Sturmian bounds for H₅⁴⁺ as a piece of the diamond lattice

Nuclei 1–5, each of charge 1, are fixed at (0,2,1), (1,1,0), (2,0,1), (3,1,2) and (4,2,1), in units of 2.5/√3. An electron in ℝ³, at distances r₁, …, r₅ from them, has H = −½Δ − 1/r₁ − … − 1/r₅ in atomic units. We enclose its ground energy E.

Bounds are rounded outwards (lower ones down, upper ones up), and the ratios Mv/v up for E's lower bound and down for its upper one. Gaps and percentages of −E come from the printed bounds.

The point group C₂ makes the sites within {1,5} and {2,4} equivalent. The table gives the distances Rᵢⱼ, the potential of the other charges Zⱼ, and ⟨H⟩ (rounded up) in each nucleus's own 1s orbital. Distances, overlaps and matrices are shown rounded, but used unrounded.
site | to 1 | to 2 | to 3 | to 4 | to 5 | Σ Zⱼ/Rᵢⱼ | 1s energy
1 | 0 | 2.5 | 4.08 | 4.79 | 5.77 | 1.03 | −1.51
2 | 2.5 | 0 | 2.5 | 4.08 | 4.79 | 1.25 | −1.73
3 | 4.08 | 2.5 | 0 | 2.5 | 4.08 | 1.29 | −1.77
Site 3 gives E ≤ −1.77, and merging all 5 units of charge gives E ≥ −12.5.

In the inner product of −½Δ + k²/2, k/rᵢ = Σₙ Pᵢₙ/n, where Pᵢₙ projects on the n² Sturmians of shell n about site i (hydrogen orbitals, all with exponent k). So H ≥ −k²/2 exactly when K = Σ ZᵢPᵢₙ/n is at most k (Birman–Schwinger). Past shell N, replacing 1/n by 1/(N+1) raises K and gives a lower bound on E, while replacing it by 0 gives an upper bound. As Σₙ Pᵢₙ = 1, either leaves a finite matrix.

For N = 1, K ≤ 2.5 + ½Σ ZᵢPᵢ₁, and that sum's nonzero eigenvalues are those of Mᵢⱼ = S(Rᵢⱼ)Zⱼ, with the overlap S(R) = (1+kR)e^(−kR). For a positive v, the top one lies between the least and greatest (Mv)ᵢ/vᵢ (Collatz–Wielandt). At k = 3.05, S(2.5) = 0.0042 and the rest are under 0.0005. With v = 1 the greatest ratio is 1.009. So K ≤ 2.5 + 1.009/2 ≤ 3.05, and E ≥ −4.65125.
For the upper bound, K ≥ Σ ZᵢPᵢ₁. At k = 1.3, S(2.5) = 0.165, S(4.08) = 0.031, S(4.79) = 0.014 and S(5.77) = 0.0047. Here are M, with its columns summed over equivalent sites, and a v:
M | 1,5 | 2,4 | 3 | v | Mv/v
1 | 1.005 | 0.179 | 0.031 | 2 | 1.320
2 | 0.179 | 1.031 | 0.165 | 3 | 1.315
3 | 0.063 | 0.330 | 1 | 3 | 1.371
So K reaches 1.315 ≥ 1.3, and E ≤ −0.845.

More shells, with k tuned, give these bounds in interval arithmetic. Only functions invariant under C₂ are needed, as the ground state is positive.
N | functions | tail 5/(N+1) | lower | upper | gap/(−E) | time
1 | 3 | 5/2 | −4.52 | −0.86 | 189% | 60 ms
2 | 13 | 5/3 | −2.79 | −1.18 | 83% | 40 ms
3 | 36 | 5/4 | −2.22 | −1.50 | 37% | 40 ms
4 | 76 | 1 | −2.04 | −1.72 | 17% | 60 ms
6 | 229 | 5/7 | −1.965 | −1.899 | 3.4% | 0.2 s
8 | 512 | 5/9 | −1.951 | −1.924 | 1.4% | 0.9 s
12 | 1628 | 5/13 | −1.9440 | −1.9358 | 0.42% | 8.8 s
From N = 8 to 12 the gap falls like N^−2.9. The upper bound passes site 3's −1.77 by N = 6. An uncertified Ritz calculation in 251 Gaussians gives −1.9409.

A cut only misprices the weight beyond it. Here, uncertified, are the N = 12 trial state's weights ⟨Pᵢₙ⟩ in percent, the Gaussians' ⟨1/rᵢ⟩ = −∂E/∂Zᵢ, and the same derivative of the N = 2 lower bound.
site | n=1 | 2 | 3 | 4 | 5 | 6 | n>6 | ⟨1/rᵢ⟩ | at N=2
1 | 2.4 | 6.0 | 15.6 | 25.0 | 23.5 | 14.4 | 13.1 | 0.310 | 0.859
2 | 18.4 | 20.1 | 22.8 | 20.1 | 10.0 | 3.6 | 5.0 | 0.543 | 1.12
3 | 32.7 | 28.8 | 20.8 | 11.1 | 3.6 | 1.0 | 2.0 | 0.712 | 1.26
So ⟨−½Δ⟩ ≈ −1.941 + 2×0.310 + 2×0.543 + 0.712 ≈ 0.48. Cutting only some sites from 8 shells to 2 drops the lower bound from −1.951 to −2.317 for {1,5} (19% of −E), −2.118 for {2,4} (8.6%) and −1.994 for {3} (2.2%).

Changing the charge of {1,5}, at N = 8:
charge | E
0.25 | [−1.513, −1.497]
0.5 | [−1.654, −1.635]
0.75 | [−1.800, −1.777]
1 | [−1.951, −1.924]
1.25 | [−2.122, −2.084]
1.5 | [−2.41, −2.27]
E is concave in it, with slope −2⟨1/r₁⟩. So the chords from 1 to 0.25 and 1.25 prove 0.27 ≤ ⟨1/r₁⟩ ≤ 0.396.